Concavity between exact solutions for a cosh-type well on the line

(a) A particle on the line has H = −d²/dx² + V with V = 4 cosh⁴x − 16 cosh²x (ħ²/2m = 1). E₀ is its lowest energy. Enclose E₀ using nearby potentials whose lowest states are known in closed form.
(b) As in (a), with V = 9 cosh⁴x − 27 cosh²x.

Bounds, including those on roots, are rounded outwards (lower ones down, upper ones up). Gaps and percentages come from the rounded numbers as printed.

(a) The ground state has no node, so work among even states. Put y = sech²x ∈ (0, 1], so that y′ = −2y tanh x, tanh²x = 1 − y and V = 4/y² − 16/y.

Let λ be the coefficient of 1/y in V, here −16. The lowest level E(λ) is a minimum of linear functions, so it is concave. With φ = e^(−cosh²x) cosh x,
  Hφ = [(λ + 12)/y − 7]φ
  H((1/y)φ) = [(λ + 20)/y² − 23/y + 6]φ
  H((1/y²)φ) = [(λ + 28)/y³ − 47/y² + 20/y]φ
At λ = −8N − 12, H keeps polynomials of degree N in 1/y, times φ. The N + 1 eigenfunctions so found have at most N nodes in x > 0, so they are the lowest.

N = 0, λ = −12: E = −7.

N = 1, λ = −20: the matrix [[−7, 6], [−8, −23]] has the characteristic polynomial (E + 11)(E + 19), with lowest root −19.

N = 2, λ = −28: the matrix [[−7, 6, 0], [−16, −23, 20], [0, −8, −47]] has the characteristic polynomial E³ + 77E² + 1827E + 13199, with lowest root between −38.2804 and −38.2803.

The chord from N = 0 to 1 lies under the curve, so E₀ ≥ (1/2)(−7) + (1/2)(−19) ≥ −13. The chord from N = 2 to 1, continued, lies over it: E₀ ≤ (3/2)(−19) − (1/2)(−38.2804) ≤ −9.3598.

A trial state does better. Take ψ = (1 − 2y/3)φ with φ = sech⁴x, so that ψ′/φ = (4y − 4) tanh x. Averaging over the normalized φ², ⟨yⁿ⁺¹⟩/⟨yⁿ⟩ = 2(n + 4)/(2n + 9), so ⟨1/y²⟩ = 35/24, ⟨1/y⟩ = 7/6, ⟨y⟩ = 8/9, ⟨y²⟩ = 80/99 and ⟨y³⟩ = 320/429. Then
  norm = ⟨1 − 4y/3 + 4y²/9⟩ = 1 − 32/27 + 320/891 = 155/891
  kinetic = ⟨16 − 48y + 48y² − 16y³⟩ = 16 − 128/3 + 1280/33 − 5120/429 = 80/429
  potential = ⟨4/y² − 64/(3y) + 208/9 − 64y/9⟩ = 35/6 − 224/9 + 208/9 − 512/81 = −367/162
and E₀ ≤ (80/429 − 367/162)/(155/891) = −48161/4030 < −11.9506.

So −13.0000 ≤ E₀ ≤ −11.9506, a gap of 30% of the zero-point energy (3.53). Numerically (uncertified) E₀ ≈ −12.47214. On the same scale the lower bound misses it by 15%, and the upper bounds −9.3598 and −11.9506 by 88% and 15%.

(b) Put y = sech²x ∈ (0, 1], so that y′ = −2y tanh x, tanh²x = 1 − y and V = 9/y² − 27/y.

Let λ be the coefficient of 1/y in V, here −27. With φ = e^(−(3/2)cosh²x) cosh x,
  Hφ = [(λ + 21)/y − 10]φ
  H((1/y)φ) = [(λ + 33)/y² − 30/y + 6]φ
  H((1/y²)φ) = [(λ + 45)/y³ − 58/y² + 20/y]φ
At λ = −12N − 21, H keeps polynomials of degree N in 1/y, times φ.

N = 0, λ = −21: E = −10.

N = 1, λ = −33: the matrix [[−10, 6], [−12, −30]] has the characteristic polynomial E² + 40E + 372, with lowest root −20 − 2√7, between −25.2916 and −25.2915.

N = 2, λ = −45: the matrix [[−10, 6, 0], [−24, −30, 20], [0, −12, −58]] has the characteristic polynomial (E + 18)(E + 34)(E + 46), with lowest root −46.

The chord from N = 0 to 1 lies under the curve, so E₀ ≥ (1/2)(−10) + (1/2)(−25.2916) ≥ −17.6458. The chord from N = 2 to 1, continued, lies over it: E₀ ≤ (3/2)(−25.2915) − (1/2)(−46) ≤ −14.9372.

A trial state does better. Take ψ = (1 − 2y/3)φ with φ = sech⁵x, so that ψ′/φ = (14y/3 − 5) tanh x. Averaging over the normalized φ², ⟨yⁿ⁺¹⟩/⟨yⁿ⟩ = 2(n + 5)/(2n + 11), so ⟨1/y²⟩ = 21/16, ⟨1/y⟩ = 9/8, ⟨y⟩ = 10/11, ⟨y²⟩ = 120/143 and ⟨y³⟩ = 112/143. Then
  norm = ⟨1 − 4y/3 + 4y²/9⟩ = 1 − 40/33 + 160/429 = 23/143
  kinetic = ⟨25 − 215y/3 + 616y²/9 − 196y³/9⟩ = 25 − 2150/33 + 2240/39 − 21952/1287 = 293/1287
  potential = ⟨9/y² − 39/y + 40 − 12y⟩ = 189/16 − 351/8 + 40 − 120/11 = −523/176
and E₀ ≤ (293/1287 − 523/176)/(23/143) = −56503/3312 < −17.0600.

So −17.6458 ≤ E₀ ≤ −17.0600, a gap of 20% of the zero-point energy (2.93). Numerically (uncertified) E₀ ≈ −17.32456. On the same scale the lower bound misses it by 11%, and the upper bounds −14.9372 and −17.0600 by 81% and 9.0%.